The Neumann gap of a polyomino of 16 squares

· · · · A · ·
· B · · C D ·
E F G H I J K
L · M N O P ·

With ∂ψ/∂n = 0 on the boundary of these 16 unit squares, the continuum −∇² has λ₁ = 0. Bound λ₂. Where is its eigenfunction steepest?

Bounds are rounded outwards (lower ones down, upper ones up). Widths come from the printed bounds.

Let m be the mean of ψ on a square. Over adjacent pairs, Σ(m − m′)² ≤ ∫|∇ψ|², and the variance within the squares is at most ∫|∇ψ|²/π². Adding the variances between and within them gives 1/λ₂ ≤ 1/a + 1/π², where a is the gap of the squares' graph Laplacian.

Dropping DJ, GM, IO and JP leaves a tree. Join every pair of squares by its path. By Cauchy–Schwarz, 16/a is at most the largest total length of the paths through one link.

link | smaller side | sizes | each side's summed distances to it | total length
HI | ACDIJK | 6, 10 | 8, 21 | 6×10 + 10×8 + 6×21 = 266
GH | BEFGL | 5, 11 | 8, 22 | 5×11 + 11×8 + 5×22 = 253
FG | BEFL | 4, 12 | 4, 33 | 4×12 + 12×4 + 4×33 = 228
HN | MNOP | 4, 12 | 4, 27 | 4×12 + 12×4 + 4×27 = 204
CI | ACD | 3, 13 | 2, 34 | 3×13 + 13×2 + 3×34 = 167
EF | EL | 2, 14 | 1, 46 | 2×14 + 14×1 + 2×46 = 134
NO | OP | 2, 14 | 1, 40 | 2×14 + 14×1 + 2×40 = 122
IJ | JK | 2, 14 | 1, 36 | 2×14 + 14×1 + 2×36 = 114
EL | L | 1, 15 | 0, 60 | 15 + 60 = 75
OP | P | 1, 15 | 0, 54 | 15 + 54 = 69
JK | K | 1, 15 | 0, 50 | 15 + 50 = 65
AC | A | 1, 15 | 0, 48 | 15 + 48 = 63
BF | B | 1, 15 | 0, 48 | 15 + 48 = 63
CD | D | 1, 15 | 0, 48 | 15 + 48 = 63
MN | M | 1, 15 | 0, 42 | 15 + 42 = 57

So a ≥ 8/133 and λ₂ ≥ 0.0597. The full Laplacian has the diagonal (1, 1, 3, 2, 2, 3, 3, 3, 4, 4, 1, 1, 2, 3, 3, 2). With 0.127 taken off it, the pivots are 0.873, 0.873, 1.73, 1.29, 1.87, 1.19, 2.04, 2.38, 2.62, 2.30, 0.438, −0.024, 4.48, 2.91, 1.97, 0.028. Only L's is negative, so a > 0.127 and λ₂ ≥ 0.125. From above, try a bilinear ψ with these corner values:

  ·   ·   ·   · −13 −13   ·   ·
  ·  16  17   · −12 −12 −12   ·
 21  18  13   3  −7 −11 −12 −13
 22  20   9   2  −4  −9 −11 −13
 23  23   4   2  −4  −8 −10   ·

Summed from A to P, ∫|∇ψ|² = (6 + 66 + 94 + 4 + 52 + 426 + 480 + 406 + 160 + 28 + 16 + 34 + 184 + 216 + 124 + 30)/6 = 1163/3, ∫ψ² = (5628 + 9240 + 4012 + 4972 + 14788 + 8304 + 1878 + 280 + 2242 + 4174 + 5410 + 17440 + 736 + 144 + 1468 + 3264)/36 = 20995/9 and ∫ψ = 1/2. Without its mean, ψ gives λ₂ ≤ 0.167. On triangles of diameter h, Crouzeix–Raviart elements with Liu's correction, and conforming linear ones, give these lower and upper bounds:

h | edges | lower | upper | width/upper | time
1 | 109 | 0.136 | 0.170 | 20% | 10 ms
1/2 | 410 | 0.145 | 0.159 | 8.8% | 20 ms
1/4 | 1588 | 0.1496 | 0.1548 | 3.4% | 40 ms
1/8 | 6248 | 0.1511 | 0.1533 | 1.4% | 0.3 s (also bounding λ₃ to λ₆)

As the last mesh also gives λ₃ ≥ 0.588, the level is simple. An accurate trial state spends these percentages of its kinetic energy in each square, uncertified:

 ·  ·  ·  · <1  ·  ·
 ·  2  ·  ·  4 <1  ·
 4 19 23 16  7  2 <1
 2  ·  7  8  5  1  ·

F, G and H take 58% of it, on 19% of the area.